Temple's bound as a function of the coupling for a particle on the 3-sphere

(a) A particle on the unit 3-sphere has H = −∇² + V with V = gP and P = cos θ + cos³θ (ħ²/2m = 1), where θ is the angle from a pole. E₀ is its lowest energy. Enclose E₀ by explicit functions of a small g ≥ 0.
(b) As in (a), with P = 4 cos θ + cos³θ.

Bounds are rounded outwards (lower ones down, upper ones up). Percentage gaps come from the rounded numbers as printed.

(a) The ground state has no node, so work among functions of θ alone. Here ∇²ψ = ψ″ + 2ψ′ cot θ, with weight sin²θ. Put c = cos θ ∈ [−1, 1].

At g = 0, φ = 1 has energy 0 and the next level is 3. As
  P + 2 = c³ + c + 2 = (c + 1)[(c − 1/2)² + 7/4] ≥ 0
the next level stays at or above 3 − 2g. Averaging over the normalized measure, ⟨cⁿ⁺²⟩/⟨cⁿ⟩ = (n + 1)/(n + 4) and odd moments vanish, so ⟨c²⟩ = 1/4, ⟨c⁴⟩ = 1/8, ⟨c⁶⟩ = 5/64, ⟨c⁸⟩ = 7/128, ⟨c¹⁰⟩ = 21/512 and ⟨c¹²⟩ = 33/1024. Then
  ⟨P⟩ = ⟨c³ + c⟩ = 0
  ⟨P²⟩ = ⟨c⁶ + 2c⁴ + c²⟩ = 5/64 + 1/4 + 1/4 = 37/64
so for g < 3/2, Temple's inequality puts E₀ between η = 0 and η − (37/64)g²/(3 − 2g).

The state ψ = (1 + gh)φ with h = −c³/15 − 7c/15 has ⟨h⟩ = 0 and cancels the first order, leaving (H − η)ψ = g²Rφ with R = Ph = −c⁶/15 − 8c⁴/15 − 7c²/15. Here
  ⟨h²⟩ = ⟨c⁶/225 + 14c⁴/225 + 49c²/225⟩ = 1/2880 + 7/900 + 49/900 = 901/14400
  ⟨R⟩ = ⟨−c⁶/15 − 8c⁴/15 − 7c²/15⟩ = −1/192 − 1/15 − 7/60 = −181/960
  ⟨hR⟩ = ⟨c⁹/225 + c⁷/15 + 7c⁵/25 + 49c³/225⟩ = 0
  ⟨R²⟩ = ⟨c¹²/225 + 16c¹⁰/225 + 26c⁸/75 + 112c⁶/225 + 49c⁴/225⟩ = 11/76800 + 7/2400 + 91/4800 + 7/180 + 49/1800 = 4061/46080
So the squared norm is N = 1 + 901g²/14400, and the form of H − η is q = −181g²/960. With Δ = 3 − 2g, Temple's inequality reads (Δq − g⁴⟨R²⟩)/(ΔN − q) ≤ E₀ − η ≤ q/N while ΔN > q, that is
  (−181g²/320 + 181g³/480 − 4061g⁴/46080)/(3 − 2g + 301g²/800 − 901g³/7200) ≤ E₀ − η ≤ (−181g²/960)/(1 + 901g²/14400)
Both sides start with the second-order term −181g²/960.

At three couplings, the last bounds on E₀ and their gap as a share of the second-order term are
g | lower | upper | numerical (uncertified) | size of that term | gap
1/7 | −0.0038510 | −0.0038428 | −0.0038456 | 0.00385 | 0.21%
1/3 | −0.021080 | −0.020804 | −0.020884 | 0.0209 | 1.3%
2/3 | −0.0875 | −0.0815 | −0.0828 | 0.0838 | 7.2%

(b) At g = 0, φ = 1 has energy 0 and the next level is 3. As
  P + 5 = c³ + 4c + 5 = (c + 1)[(c − 1/2)² + 19/4] ≥ 0
the next level stays at or above 3 − 5g. Averaging over the normalized measure, ⟨cⁿ⁺²⟩/⟨cⁿ⟩ = (n + 1)/(n + 4) and odd moments vanish, so ⟨c²⟩ = 1/4, ⟨c⁴⟩ = 1/8, ⟨c⁶⟩ = 5/64, ⟨c⁸⟩ = 7/128, ⟨c¹⁰⟩ = 21/512 and ⟨c¹²⟩ = 33/1024. Then
  ⟨P⟩ = ⟨c³ + 4c⟩ = 0
  ⟨P²⟩ = ⟨c⁶ + 8c⁴ + 16c²⟩ = 5/64 + 1 + 4 = 325/64
so for g < 3/5, Temple's inequality puts E₀ between η = 0 and η − (325/64)g²/(3 − 5g).

The state ψ = (1 + gh)φ with h = −c³/15 − 22c/15 has ⟨h⟩ = 0 and cancels the first order, leaving (H − η)ψ = g²Rφ with R = Ph = −c⁶/15 − 26c⁴/15 − 88c²/15. Here
  ⟨h²⟩ = ⟨c⁶/225 + 44c⁴/225 + 484c²/225⟩ = 1/2880 + 11/450 + 121/225 = 8101/14400
  ⟨R⟩ = ⟨−c⁶/15 − 26c⁴/15 − 88c²/15⟩ = −1/192 − 13/60 − 22/15 = −1621/960
  ⟨hR⟩ = ⟨c⁹/225 + 16c⁷/75 + 44c⁵/15 + 1936c³/225⟩ = 0
  ⟨R²⟩ = ⟨c¹²/225 + 52c¹⁰/225 + 284c⁸/75 + 4576c⁶/225 + 7744c⁴/225⟩ = 11/76800 + 91/9600 + 497/2400 + 143/90 + 968/225 = 1407241/230400
So the squared norm is N = 1 + 8101g²/14400, and the form of H − η is q = −1621g²/960. With Δ = 3 − 5g, Temple's inequality reads (Δq − g⁴⟨R²⟩)/(ΔN − q) ≤ E₀ − η ≤ q/N while ΔN > q, that is
  (−1621g²/320 + 1621g³/192 − 1407241g⁴/230400)/(3 − 5g + 2701g²/800 − 8101g³/2880) ≤ E₀ − η ≤ (−1621g²/960)/(1 + 8101g²/14400)
Both sides start with the second-order term −1621g²/960.

At three couplings, the last bounds on E₀ and their gap as a share of the second-order term are
g | lower | upper | numerical (uncertified) | size of that term | gap
1/17 | −0.0058458 | −0.0058313 | −0.0058362 | 0.00584 | 0.25%
1/7 | −0.03466 | −0.03406 | −0.03424 | 0.0345 | 1.7%
1/3 | −0.2030 | −0.1765 | −0.1814 | 0.188 | 14%